Ground-state bootstrap of a loop of three Josephson junctions

Superconducting islands 1 and 2 and the ground, 0, are joined by the junctions 1–0, 1–2 (flux phase π) and 2–0. A junction of the default area, 1, has capacitance C and Josephson energy 0.5, in units of e²/2C. A further capacitance 2C joins 1–2. H = 4nᵀc⁻¹n + V, where c is the capacitance matrix in units of C, nⱼ = −i ∂/∂φⱼ counts Cooper pairs, with no cut-off, and
  V = −0.5 cos φ₁ − 0.5 cos φ₂ + 0.5 cos(φ₁ − φ₂).
Bound the ground energy E₀ on both sides.

Bounds, including derived ones, are rounded outwards (lower ones down, upper ones up). Gaps and growth factors come from the printed numbers, and keep two significant digits.

Here c = [4, −3; −3, 4], so the charging energy is (16n₁² + 24n₁n₂ + 16n₂²)/7. The ground state is invariant under (φ₁, φ₂) → (−φ₁, −φ₂) and (φ₁, φ₂) → (φ₂, φ₁). For an angle θ, write i[H, θ] = 2κm with [θ, m] = i, and V′ = i[m, V]. The stationarity of m sin tθ is the recursion 2κt⟨m cos tθ m⟩ = ⟨V′ sin tθ⟩ − ½κt³⟨cos tθ⟩. For instance, at t = 1:
  θ = φ₁: κ = 16/7, m = n₁ + 0.75n₂, V′ = 0.5 sin φ₁ + 0.375 sin φ₂ − 0.125 sin(φ₁ − φ₂)
    ⟨m cos θ m⟩ = (28 − 128⟨cos φ₁⟩ − 7⟨cos φ₂⟩ − 28⟨cos 2φ₁⟩ − 21⟨cos(φ₁ + φ₂)⟩ + 21⟨cos(φ₁ − φ₂)⟩ + 7⟨cos(2φ₁ − φ₂)⟩)/512
  θ = φ₁ − φ₂: κ = 8/7, m = 0.5n₁ − 0.5n₂, V′ = 0.25 sin φ₁ − 0.25 sin φ₂ − 0.5 sin(φ₁ − φ₂)
    ⟨m cos θ m⟩ = (−14 + 7⟨cos φ₁⟩ + 7⟨cos φ₂⟩ − 32⟨cos(φ₁ − φ₂)⟩ − 7⟨cos(2φ₁ − φ₂)⟩ − 7⟨cos(φ₁ − 2φ₂)⟩ + 14⟨cos(2φ₁ − 2φ₂)⟩)/128

For a real periodic F, H is the local energy ε = (H exp F)/exp F plus a positive form in the operators ∂ⱼ − ∂ⱼF. Take
  F = 0.17 cos φ₁ + 0.17 cos φ₂ − 0.27 cos(φ₁ − φ₂)
  ∂₁F = −0.17 sin φ₁ + 0.27 sin(φ₁ − φ₂)
  ∂₂F = −0.17 sin φ₂ − 0.27 sin(φ₁ − φ₂)
  ε = (−1885 − 1491 cos φ₁ − 1491 cos φ₂ + 578 cos 2φ₁ + 867 cos(φ₁ + φ₂) + 2483 cos(φ₁ − φ₂) + 578 cos 2φ₂ − 459 cos(2φ₁ − φ₂) − 459 cos(φ₁ − 2φ₂) + 729 cos(2φ₁ − 2φ₂))/17500
A sum of squares proves ε ≥ −0.226, so E₀ ≥ −0.226.

At level L, an operator O combines products of up to L of V's exponentials, and of up to L − 1 with one nⱼ. Every state has ⟨O†O⟩ ≥ 0, and the ground state is stationary and has ⟨O†[H, O]⟩ ≥ 0 too. The least and greatest ⟨H⟩ that they allow bound E₀, by exactly checked semidefinite duals. The gap is from the lower bound to the best trial energy, relative to the energy gained from V, −E₀ ≈ 0.163.

L | operators | lower, from ⟨O†O⟩ alone | lower | upper | gap | seconds
1 | 9 | −0.246 | −0.184 | none | 0.13 | 0.1
2 | 33 | −0.1644 | −0.162686 | 0.553 | 1.8×10⁻⁴ | 0.2
3 | 75 | −0.162692 | −0.162657418 | 0.497 | 1.2×10⁻⁸ | 1

Trial states give E₀ ≤ −0.088 (a product state) and E₀ ≤ −0.162657416 (all |nⱼ| ≤ 15). The bootstrap's upper bound can't pass about 0.27, the ground energy with n shifted by (0, 0.5), whose commutators are the same. With constraints left out at level 2:

restriction | lower | distance from the best trial energy grows by
no exponential multiplies an nⱼ | −0.1653 | ×92
⟨O†[H, O]⟩ ≥ 0 only at level 1, stationarity kept | −0.1640 | ×47
no product of two exponentials | −0.1654 | ×96
no new operator uses φ₁ or φ₂ | −0.1700 | ×260
no new operator uses φ₁ − φ₂ | −0.1681 | ×190

The constraints bound other means too. The last two columns are uncertified.

mean of | certified at level 2, with ⟨H⟩ ≤ the trial energy | an optimum of ⟨O†O⟩ ≥ 0 at level 1 | product state
cos φ₁ | [0.1253, 0.1270] | 0.18 | 0.18
cos(φ₁ − φ₂) | [−0.3073, −0.3027] | −0.39 | 0.031
n₁² | [0.0649, 0.0664] | 0.069 | 0.016
n₁n₂ | [−0.0545, −0.0529] | −0.053 | 0 within 10⁻⁴

O = −0.1 sin φ₁ + 0.1 sin φ₂ − sin(φ₁ − φ₂) has zero mean, ⟨O[H, O]⟩ ≤ 0.631 and ⟨O²⟩ ≥ 0.528, so E₁ − E₀ ≤ 1.196 (diagonalization gives 1.150). With a flux phase of 0 on junction 1–2 instead, level 2 and a trial state put E₀ in [−0.25775, −0.25760], lower by at least 0.0949. With a flux phase of π/2 on junction 1–2 instead, level 2 and a trial state put E₀ in [−0.21229, −0.21220], lower by at least 0.0495. Second-order perturbation theory gives −0.2188, which is provably too low.